Bounds on the addition energy of a seven-site cluster with 11 bonds in the Hubbard model

The seven sites have one orbital each, and the 11 bonds are 1–2–3–4–5, 1–4, 1–7, 2–5, 2–6, 3–6, 3–7 and 4–6. The Hamiltonian is H = −t Σ hᵢⱼ + U Σ nᵢ↑nᵢ↓, where hᵢⱼ = Σσ (c†ᵢσ cⱼσ + h.c.) hops along a bond. Here t = 1 and U = 2, so energies are in units of t.

E(N) is the lowest energy of this finite lattice model with N electrons and any spin. We bound Δ = E(9) + E(7) − 2E(8).

Bounds are rounded outwards (lower ones down, upper ones up). Differences and percentages come from the printed numbers.

The one-electron levels are −3.3231, −0.8038, −0.4838, 0, 0.3939, 1.3903 and 2.8265, so eight free electrons close a shell below a gap of 0.3939. Site by site, the frontier orbitals are (0, 0.71, 0, −0.71, 0, 0, 0) at 0 and (0.51, 0.11, −0.35, 0.11, −0.55, 0.34, −0.42) at 0.3939.

energy | N = 7 | N = 8 | N = 9 | second difference
free electrons | −9.2214 | −9.2214 | −8.8275 | 0.3939
least interaction energy | 0 | 2 | 4 | 0
best determinant found (upper bounds) | −6.029 | −4.638 | −3.084 | 0.163
Lanczos vector (upper bounds) | −6.438 | −4.951 | −3.359 | 0.105

The Lanczos vectors have spins 1/2, 0 and 1/2. To prove Δ > 0, lower bounds on E(7) and E(9) must add up to more than 2×(−4.951) = −9.902. For each N we minimize ⟨H⟩ over moments for which ⟨A†B⟩ is a positive semidefinite matrix and ⟨A†(Σnᵢ − N)⟩ = 0, averaging over the symmetry (2↔4), and verify the dual solution in interval arithmetic. For N = 7 and 9 every multiplet has a member with total Sᶻ = ½, so that is fixed too. Rung 0 draws A and B from 1, cᵢσ, nᵢ, nᵢ↑nᵢ↓, cᵢ↑cᵢ↓ and the spins Sᵢ, and each later rung adds a family, all together with adjoints, spin-rotated images and i ↔ j.

rung | added | most moments | seconds | E(7) ≥ | E(8) ≥ | E(9) ≥ | Δ ≥ | Δ ≤
0 | – | 223 | 0.2 | −9.156 | −7.173 | −4.828 | −4.082 | 4.549
1 | nᵢ↓cᵢ↑ on the 7 sites | 317 | 0.3 | −6.881 | −5.640 | −3.686 | −0.665 | 1.483
2 | Sᶻᵢcⱼ↑ + S⁻ᵢcⱼ↓ on the 11 bonds | 817 | 1.5 | −6.606 | −5.288 | −3.508 | −0.212 | 0.779
3 | Sᶻᵢcₖ↑ + S⁻ᵢcₖ↓ on the 9 pairs i, k two bonds apart | 1579 | 6.8 | −6.502 | −5.102 | −3.425 | −0.025 | 0.407
4 | c†ⱼ↓cᵢ↑cᵢ↓ on the 11 bonds | 2477 | 19 | −6.498 | −5.091 | −3.413 | −0.009 | 0.385
5 | c†ᵢσ cⱼσ′ and cᵢσ cⱼσ′ on the 11 bonds | 2792 | 23 | −6.489 | −5.071 | −3.398 | 0.015 | 0.345
6 | nᵢcⱼ↑ on the 11 bonds | 3826 | 50 | −6.476 | −5.053 | −3.386 | 0.040 | 0.309

Rung 5 is the first to prove Δ > 0. By the last, eight electrons are favoured over both 7 and 9 for every chemical potential between −4.951 + 6.476 = 1.525 and −3.386 + 4.951 = 1.565. The last brackets on the three energies are 0.038, 0.102 and 0.027 wide, which makes that on Δ 0.269 wide, or 256% of the trial states' |Δ|.

Rung 5 gives these bounds when it is told less about the sector.

rung 5 with | E(7) ≥ | E(8) ≥ | E(9) ≥ | Δ ≥ | Δ ≤
no condition on Sᶻ | −6.498 | −5.071 | −3.418 | −0.014 | 0.345
only ⟨Σnᵢ⟩ = N | −6.498 | −5.073 | −3.419 | −0.015 | 0.349

These are some of the last rung's uncertified moments, with the symmetry-averaged trial states' in brackets.

moment | N = 7 | N = 8 | N = 9
⟨n₁⟩ | 1.054 (1.061) | 1.177 (1.078) | 1.293 (1.291)
⟨n₂⟩ | 0.985 (0.984) | 1.216 (1.426) | 1.458 (1.463)
⟨n₃⟩ | 0.935 (0.930) | 1.026 (0.942) | 1.123 (1.117)
⟨n₅⟩ | 1.049 (1.054) | 1.162 (1.114) | 1.288 (1.290)
⟨n₆⟩ | 0.933 (0.930) | 1.028 (0.945) | 1.128 (1.121)
⟨n₇⟩ | 1.059 (1.055) | 1.174 (1.068) | 1.252 (1.254)
Σ⟨nᵢ↑nᵢ↓⟩ | 1.117 (1.159) | 1.762 (1.915) | 2.550 (2.580)

Around other electron numbers, rung 4 gives:

N | E(N) ≥ | E(N) ≤ | Δ ≥ | trial Δ | Δ ≤
4 | −7.399 | −7.311 | – | – | –
5 | −7.396 | −7.311 | 0.137 | 0.397 | 0.567
6 | −7.086 | −6.914 | −0.066 | 0.079 | 0.423
7 | −6.498 | −6.438 | 0.699 | 1.011 | 1.131
8 | −5.091 | −4.951 | −0.009 | 0.105 | 0.385
9 | −3.413 | −3.359 | 0.139 | 0.295 | 0.403
10 | −1.488 | −1.472 | 0.894 | 0.955 | 0.987
11 | 1.363 | 1.370 | 0.387 | 0.404 | 0.418
12 | 4.615 | 4.616 | – | – | –